Weighted clusters for the spin-1/2 XXZ model on the stacked kagome lattice, J = (−1, −1), Δ = −4

Spins 1/2 sit on the infinite stacked kagome lattice (identical layers directly above each other). Its 3D cell has three sites (A1 to A3), and A2(0,1,0) is A2 shifted by (0,1,0) cells. Each cell's nine bonds form two symmetry classes:
class 1, J₁ = −1: A1–A2, A1–A2(0,1,0), A1–A3, A1–A3(−1,1,0), A2–A3, A2–A3(−1,0,0) (in a layer, making sheets)
class 2, J₂ = −1: A1–A1(0,0,1), A2–A2(0,0,1), A3–A3(0,0,1) (between layers, making chains)
H = Σ J (SˣᵢSˣⱼ + SʸᵢSʸⱼ + Δ SᶻᵢSᶻⱼ) counts each bond once, with Δ = −4 and ħ = 1. Bound the ground-state energy per site, e.

Bounds are rounded outwards (lower ones down, upper ones up). Unless stated otherwise, gaps and percentages come from the printed numbers.

Let t₁, t₂ be the means of ⟨SˣSˣ + SʸSʸ⟩ over each class and z₁, z₂ those of ⟨SᶻSᶻ⟩ over each class. Then e = −2t₁ − t₂ + 8z₁ + 4z₂. One bond splits by its total Sᶻ, with levels −1.5, −0.5, 1. Term by term, e ≥ −3 × 1.5 = −4.5000.

Any state bounds e from above. These repeat a unit along the given cell vectors, perhaps with commuting or disjoint gates on top, so that interval arithmetic can evaluate them on the infinite lattice.
optimized unit | repeated by | e ≤
six unentangled spins | (1,0,0) (0,1,1) (0,0,2) | −1.6666
six spins with 18 commuting gates exp(−iθSᶻSᶻ), one a bond, in local axes | (1,0,0) (0,1,1) (0,0,2) | −1.7340
one 12-site cluster | (1,0,0) (0,1,2) (0,1,−2) | −1.7150
one 12-site cluster joined by four 3-site gates | (1,0,0) (0,1,2) (0,1,−2) | −1.7293

For Anderson's cluster bound, spread one cell's total couplings, −6 for t₁, −3 for t₂, 24 for z₁ and 12 for z₂, over the matching terms in a cluster, to make an operator W. Averaged over its symmetry copies, ⟨W⟩ = 3e in the ground state, so e ≥ λ/3 for its lowest eigenvalue λ. The weights can be tuned, and other terms added with weights that cancel over equivalent places, since neither changes that average. These are six of 42 clusters tried with tuned weights, each the best trade-off of bound and simplicity in its size range, except V, picked as a weaker contrast:
I, a class-1 triangle with two of its twelve neighbours: A1, A2, A3, A2(0,0,1), A2(0,0,−1)
II, A1 with its six neighbours: A1, A1(0,0,1), A1(0,0,−1), A2, A3, A2(0,1,0), A3(−1,1,0)
III, A1 with its six neighbours and two further sites: A1, A2, A3, A2(0,1,0), A3(−1,1,0), A1(0,0,1), A1(0,0,−1), A2(0,0,1), A2(0,0,−1)
IV, a class-2 bond with its ten neighbours: A1, A1(0,0,1), A1(0,0,−1), A1(0,0,2), A2, A3, A2(0,1,0), A2(0,0,1), A3(0,0,1), A2(0,1,1), A3(−1,1,0), A3(−1,1,1)
V, a square with six of its 14 neighbours and two further sites: A1, A2, A2(0,0,1), A1(0,0,1), A3, A3(0,0,1), A3(0,0,−1), A3(0,0,2), A1(0,0,−1), A2(0,0,−1), A1(0,0,2), A2(0,0,2)
VI, a class-2 bond with its ten neighbours and two further sites: A1, A1(0,0,1), A1(0,0,−1), A1(0,0,2), A1(0,0,−2), A1(0,0,3), A2, A3, A2(0,1,0), A2(0,0,1), A3(0,0,1), A2(0,1,1), A3(−1,1,0), A3(−1,1,1)

The table has certified lower bounds on e, with the number of free weights in brackets. The gap is from a row's best bound to the best trial state's energy, relative to that energy's magnitude, 1.7340.
cluster | sites | bonds by class | equal weights | tuned weights | added pair terms | added four-site terms | gap | seconds
I | 5 | 3+2 | −2.2058 | −1.9501 (2) | none free | none free | 12% | <0.1
II | 7 | 6+2 | −2.1648 | −1.8529 (2) | none free | none free | 6.9% | 0.3
III | 9 | 8+4 | −2.2793 | −1.8347 (14) | −1.8301 (30) | not run | 5.5% | 0.4
IV | 12 | 12+7 | −2.0108 | −1.8199 (6) | −1.8187 (10) | not run | 4.9% | 2
V | 12 | 12+9 | −1.9340 | −1.8820 (4) | −1.8819 (6) | −1.8813 (111) | 8.5% | 6
VI | 14 | 12+9 | −2.0236 | −1.8065 (8) | −1.7930 (18) | not run | 3.4% | 9
On VI, tuned weights close 75% of the gap from −2.0236 and added pair terms 4.7%. The 9 sites of III beat the 12 of V by 0.0512.

Number the sites of VI from 1 to 14. Each row's terms share its weight evenly.
for | terms | equal weight | mean in a ground state of that W | tuned weight
t₁ | 1–7, 1–8, 1–9, 1–13, 2–10, 2–11, 2–12, 2–14 | −4 | 0.138 | −6.4
t₁ | 7–8, 9–13, 10–11, 12–14 | −2 | 0.235 | 0.4
t₂ | 1–2 | −1/3 | 0.177 | −0.97
t₂ | 1–3, 2–4 | −2/3 | 0.069 | −1.81
t₂ | 3–5, 4–6 | −2/3 | 0.369 | −0.27
t₂ | 7–10, 8–11, 9–12, 13–14 | −4/3 | 0.306 | 0.05
z₁ | 1–7, 1–8, 1–9, 1–13, 2–10, 2–11, 2–12, 2–14 | 16 | −0.061 | 16.29
z₁ | 7–8, 9–13, 10–11, 12–14 | 8 | −0.121 | 7.71
z₂ | 1–2 | 4/3 | −0.177 | 6.9
z₂ | 1–3, 2–4 | 8/3 | −0.154 | 4.11
z₂ | 3–5, 4–6 | 8/3 | −0.246 | 0.38
z₂ | 7–10, 8–11, 9–12, 13–14 | 16/3 | −0.194 | 0.61
Equal weights let z₁ be −0.121 on 7–8 but −0.061 on the equivalent 1–7. Tuning gives these two terms the weights 1.9 and 2.0, and both means become −0.081 in a mixture of the tuned W's lowest states. For total Sᶻ = 0, 1, 2, 3, 4, W's lowest levels are −5.4218, −5.3659, −5.2547, −5.1137, −4.0716, and no other sector goes below the least of them. With these rounded weights, interval Cholesky factorization proves W ≥ −5.4219, so e ≥ −1.8073. The table's −1.8065 comes from a separate certificate, with the weights tuned to seven decimals.

That optimum still tells apart operators that the lattice makes equivalent. Added terms equalize the sets (a), (b) and (c) in turn, each the best of up to four tried, using four of the ten further free weights.
set | added terms | mean just before its turn | weight
(a) | Sᶻ₁Sᶻ₆, Sᶻ₂Sᶻ₅ | −0.173 | 1.61
(a) | Sᶻ₃Sᶻ₄ | −0.208 | −1.61
(b) | SˣSˣ + SʸSʸ on 1–10, 1–11, 1–12, 1–14, 2–7, 2–8, 2–9, 2–13 | 0.040 | −0.64
(b) | SˣSˣ + SʸSʸ on 3–7, 3–8, 3–9, 3–13, 4–10, 4–11, 4–12, 4–14 | 0.059 | 0.65
(b) | SˣSˣ + SʸSʸ on 7–11, 8–10, 9–14, 12–13 | 0.038 | −0.01
(c) | SˣSˣ + SʸSʸ on 3–10, 3–11, 3–12, 3–14, 4–7, 4–8, 4–9, 4–13 | 0.063 | 0.19
(c) | SˣSˣ + SʸSʸ on 5–7, 5–8, 5–9, 5–13, 6–10, 6–11, 6–12, 6–14 | 0.041 | −0.19
The twelve earlier weights are now −6.36, 0.36, −1.27, −1.67, −0.16, 0.1, 16.22, 7.78, 6.75, 5.19, −0.52, 0.58. With this rounding, W ≥ −5.3835, so e ≥ −1.7945, a gain of 0.0128. With unrounded weights, the three steps bring 79%, 16% and 5% of the gain. The table's −1.7930 comes from a separate certificate, with all 18 free weights tuned to seven decimals.

The best lower bound is the table's entry for VI with added pair terms, whose certificate isn't printed. So −1.7930 ≤ e ≤ −1.7340, which is 0.0674 to 0.1264 below the unentangled state's −1.6666. Diagonalizing 12 sites with periods (1,0,1) (1,−1,−1) (0,1,−2) gives an uncertified −1.7773.
uncertified mean | optimum of cluster VI | best trial state | difference × coefficient in e
t₁ | 0.0861 | 0.0343 | 0.1036
t₂ | 0.1367 | 0.0611 | 0.0756
z₁ | −0.0810 | −0.0816 | −0.0048
z₂ | −0.2090 | −0.2379 | −0.1156
The last column adds up to 0.0588, which differs from cluster VI's gap of 0.0590 owing to rounding.

Retuning cluster IV, without added terms, at other values of Δ gives these bounds, beside its uncertified means:
Δ | e ≥ | t₁ | t₂ | z₁ | z₂
−7 | −2.9980 | 0.03 | 0.10 | −0.08 | −0.24
−6 | −2.5964 | 0.04 | 0.12 | −0.08 | −0.23
−5 | −2.2017 | 0.06 | 0.14 | −0.08 | −0.23
−3 | −1.4644 | 0.13 | 0.20 | −0.08 | −0.18
−2 | −1.1660 | 0.21 | 0.23 | −0.07 | −0.12
0 | −0.8357 | 0.28 | 0.27 | −0.03 | −0.03
Used as a trial state at another Δ, the original ground state has energy e + (−2z₁ − z₂)(Δ + 4), which can't be below that row's bound. Since e ≤ −1.7340, Δ = −2 gives 2z₁ + z₂ ≤ (−1.1660 + 1.7340)/(−2) ≤ −0.284 and Δ = −7 gives 2z₁ + z₂ ≥ (−2.9980 + 1.7340)/3 ≥ −0.422.